A sum of squares for a compass model on an infinite chain of linked triangles

Each site has a spin ½ with Pauli matrices X, Y, Z, and a string is a product of these. H is the sum of h over all shifts of the site numbers by multiples of 3. Enclose the ground-state energy per cell, e₀, for
  (a) h = 3Z₁Z₂ + 2X₁X₃ + 2Y₂Y₃ + 3X₃X₄
  (b) h = −3X₁X₂ − 3X₁X₃ − 3Z₂Z₃ + Y₃Y₄
  (c) h = −Y₁Y₂ − X₁X₃ − Z₂Z₃ − X₃X₄

Bounds are rounded outwards (lower ones down, upper ones up). Unless stated otherwise, percentages come from the rounded numbers as printed.

(a) Giving each term its own lowest eigenvalue, e₀ ≥ −10. The aim is to write the energy as a constant plus squares A†A, whose means cannot be negative. H is unchanged by shifts. Average the ground state over them, and write ≃ between operators that then have equal means. In A†A, two strings with real coefficients leave a cross term only if they commute, and a relative factor i reverses that. Take
  A₁ = 2 + 6Y₂Y₃ − 4iX₁Y₂Z₃ + 3iZ₁X₂Y₃ + iX₃Y₄Z₅
    A₁†A₁ = 66 + 24Y₂Y₃ + 48X₁X₃ + 36Z₁Z₂ + 12Y₂Z₃Y₄Z₅
  A₂ = 6X₃ + 6X₄ + 2iY₂Z₃ − 3iY₄Z₅
    A₂†A₂ = 85 + 72X₃X₄ + 24Y₂Y₃ + 36Z₄Z₅ − 12Y₂Z₃Y₄Z₅ ≃ 85 + 72X₃X₄ + 24Y₂Y₃ + 36Z₁Z₂ − 12Y₂Z₃Y₄Z₅
Let W = A₁†A₁ + A₂†A₂, and compare it with the energy term by term:
operator | coefficient in W | in 24h
Z₁Z₂ | 36 + 36 = 72 | 72
X₁X₃ | 48 | 48
Y₂Y₃ | 24 + 24 = 48 | 48
X₃X₄ | 72 | 72
Y₂Z₃Y₄Z₅ | 12 − 12 = 0 | 0
1 | 66 + 85 = 151 | 0
So 24h ≃ W − 151. As ⟨W⟩ ≥ 0, e₀ ≥ −151/24 ≥ −6.2917.

For an upper bound, take these blocks side by side (unnormalized, with Z = 1 on ↑), repeated every three sites:
  3|↑↑⟩ + 5i|↑↓⟩ + 5|↓↑⟩ + 3i|↓↓⟩ on sites 1 and 2, with ⟨X₁⟩ = ⟨Y₂⟩ = 15/17, ⟨Z₁Z₂⟩ = −8/17
  3|↑⟩ + (−3 − i)|↓⟩ on site 3, with ⟨X₃⟩ = −18/19, ⟨Y₃⟩ = −6/19
A term's mean is the product of its parts' means in the blocks. This gives ⟨h⟩ = 3·(−8/17) + 2·(15/17)·(−18/19) + 2·(15/17)·(−6/19) + 3·(−18/19)·(15/17) = −1986/323 ≤ −6.1486.

Hence −6.2917 ≤ e₀ ≤ −6.1486, a gap of 2.3% of the trial energy's depth below the spectrum's mean (at 0). A ring of 12 sites gives −6.219 (uncertified). Of the unrounded lower bound's slack in that ring, in shares rounded to add up, the squares in turn hold 60%, 40%.

(b) Term by term, e₀ ≥ −10. Average as before. Take
  A₁ = 6 − 6X₁X₃ + 2Y₃Y₄ − 3iX₁Y₂Z₃
    A₁†A₁ = 85 − 72X₁X₃ + 24Y₃Y₄ + 36Y₂Y₃ + 12X₁Y₂X₃Y₄
  A₂ = 9Z₂ − 6Z₃ − 6iX₁Y₂ + 3iX₁Y₃ + iX₃Y₄
    A₂†A₂ = 163 − 108Z₂Z₃ − 108X₁X₂ − 36X₁X₃ + 12Y₃Y₄ − 36Y₂Y₃ − 12X₁Y₂X₃Y₄
Let W = A₁†A₁ + A₂†A₂:
operator | in W | in 36h
X₁X₂ | −108 | −108
X₁X₃ | −72 − 36 = −108 | −108
Z₂Z₃ | −108 | −108
Y₃Y₄ | 24 + 12 = 36 | 36
Y₂Y₃ | 36 − 36 = 0 | 0
X₁Y₂X₃Y₄ | 12 − 12 = 0 | 0
1 | 85 + 163 = 248 | 0
So 36h ≃ W − 248. Thus e₀ ≥ −62/9 ≥ −6.8889.

For an upper bound, take the state, repeated every three sites:
  5|↑↑↑⟩ − 3|↑↑↓⟩ − 3|↑↓↑⟩ + 5|↑↓↓⟩ − 5|↓↑↑⟩ + 3|↓↑↓⟩ + 3|↓↓↑⟩ − 5|↓↓↓⟩ on sites 1, 2 and 3, with ⟨Y₁⟩ = ⟨Y₃⟩ = 0, ⟨X₁X₂⟩ = ⟨X₁X₃⟩ = 15/17, ⟨Z₂Z₃⟩ = 8/17
This gives ⟨h⟩ = −3·(15/17) − 3·(15/17) − 3·(8/17) = −114/17 ≤ −6.7058.

Hence −6.8889 ≤ e₀ ≤ −6.7058, a gap of 2.7% of the trial energy's depth below the spectrum's mean (at 0). A ring of 12 sites gives −6.776. The squares hold 55%, 45%.

(c) Term by term, e₀ ≥ −4. Average as before. Take
  A₁ = 2 − 5Z₂Z₃ − 2iY₁X₂Z₃ + 4iX₁Z₂Y₃ − iX₃Z₄Y₅
    A₁†A₁ = 50 − 20Z₂Z₃ − 20Y₁Y₂ − 40X₁X₃ − 10Z₂Y₃Z₄Y₅
  A₂ = 2X₃ − 2X₄ + iZ₂Y₃ + iZ₄Y₅
    A₂†A₂ = 10 − 8X₃X₄ − 4Z₂Z₃ − 4Y₄Y₅ + 2Z₂Y₃Z₄Y₅ ≃ 10 − 8X₃X₄ − 4Z₂Z₃ − 4Y₁Y₂ + 2Z₂Y₃Z₄Y₅
Let W = A₁†A₁ + 5A₂†A₂:
operator | in W | in 40h
Y₁Y₂ | −20 + 5·(−4) = −40 | −40
X₁X₃ | −40 | −40
Z₂Z₃ | −20 + 5·(−4) = −40 | −40
X₃X₄ | 5·(−8) = −40 | −40
Z₂Y₃Z₄Y₅ | −10 + 5·2 = 0 | 0
1 | 50 + 5·10 = 100 | 0
So 40h ≃ W − 100. Thus e₀ ≥ −5/2 = −2.5.

For an upper bound, take the state, repeated every three sites:
  6|↑↑↑⟩ − 4|↑↑↓⟩ + |↑↓↑⟩ − 2|↑↓↓⟩ − 5|↓↑↑⟩ + 3|↓↑↓⟩ − 3|↓↓↑⟩ + 4|↓↓↓⟩ on sites 1, 2 and 3, with ⟨X₁⟩ = ⟨X₃⟩ = −53/58, ⟨X₁X₃⟩ = 24/29, ⟨Y₁Y₂⟩ = ⟨Z₂Z₃⟩ = 23/58
This gives ⟨h⟩ = −23/58 − 24/29 − 23/58 − (−53/58)·(−53/58) = −8261/3364 ≤ −2.4557.

Hence −2.5 ≤ e₀ ≤ −2.4557, a gap of 1.8% of the trial energy's depth below the spectrum's mean (at 0). A ring of 12 sites gives −2.466. The squares hold 49%, 51%.